Bazley's bounds for two charged anyons with statistics parameter 2/5 in a trap

Two anyons in a plane gain the phase exp(iπα), α = 2/5, on exchange, and their wavefunction vanishes at contact. They have H = ½(p₁² + p₂² + r₁² + r₂²) + V in oscillator units, with V = 2/r at distance r. E is the second level with relative angular momentum α and an unexcited centre of mass.

Bounds are rounded outwards (lower ones down, upper ones up). Gaps and other percentages come from the printed numbers.

Write the state as f(r) times the free r^(2/5) exp(−r²/4). On f, H = 12/5 + K + V, and means ⟨…⟩ have the weight r^(9/5) exp(−r²/2). Here Krᵏ = k rᵏ − k(k + 4/5) rᵏ⁻², so Kr² = −28/5 + 2r². ⟨Krᵏ⟩ = 0 and ⟨r⟩ = μ = √2 Γ(19/10)/Γ(7/5) ≈ 1.532963 give ⟨r⁻¹⟩ = (5/9)μ, ⟨r²⟩ = 14/5, ⟨r³⟩ = (19/5)μ, ⟨r⁴⟩ = 336/25 and ⟨r⁵⟩ = (551/25)μ.

K has eigenfunctions f₀ = 1 and f₁ = 1 − (5/14)r², at 0 and 2, and ⟨f₁²⟩ = ⟨1 − (5/7)r² + (25/196)r⁴⟩ = 1 − 2 + 12/7 = 5/7. If P projects on the first n, Schwarz's inequality gives Bazley's V ≥ P(PV⁻¹P)⁻¹P. K plus this smaller operator is an n × n matrix with all other levels untouched, so its levels are lower bounds. V⁻¹ = r/2 needs
⟨f₀|r|f₀⟩ = ⟨r⟩ = μ
⟨f₀|r|f₁⟩ = ⟨r − (5/14)r³⟩ = μ − (19/14)μ = −(5/14)μ
⟨f₁|r|f₁⟩ = ⟨r − (5/7)r³ + (25/196)r⁵⟩ = μ − (19/7)μ + (551/196)μ = (215/196)μ.
Normalized, V⁻¹ ≈ [[0.7665, −0.3239], [−0.3239, 1.177]], which is inverted before rounding.
For n = 2, inverting and adding K gives [[1.4763, 0.4062], [0.4062, 2.9613]], with second eigenvalue 2.2188 + √(0.7425² + 0.4062²) ≈ 3.065 < 4, so E − 12/5 ≥ 3.065.

From above, ⟨1/r − (5/14)r⟩ = (5/9)μ − (5/14)μ = (25/126)μ and ⟨1/r − (5/7)r + (25/196)r³⟩ = (5/9)μ − (5/7)μ + (95/196)μ = (575/1764)μ give the Ritz matrix [[1.703, 0.720], [0.720, 3.399]], with second eigenvalue 2.551 + √(0.848² + 0.720²) ≈ 3.663. Here are the bounds on E − 12/5, with gaps relative to V's shift of this level, about 1.26.
n | lower | upper | gap
2 | 3.065 | 3.664 | 48%
3 | 3.172 | 3.308 | 11%
4 | 3.203 | 3.284 | 6.4%
8 | 3.236 | 3.267 | 2.5%
16 | 3.249 | 3.263 | 1.1%
32 | 3.2549 | 3.2613 | 0.51%
The last step divides the gap by 1.1/0.51 ≈ 2.2 ≈ 2^1.1, and 89% of the rest is the lower bound's, measured from the middle of the final enclosure. Even functions miss the cusp f′(0)/f(0) = 10/9. Inner projections and Rayleigh–Ritz on 6 powers of r, odd ones included (20 ms), give 3.260624283 ≤ E − 12/5 ≤ 3.260624357. Altogether 5.660624283 ≤ E ≤ 5.660624357.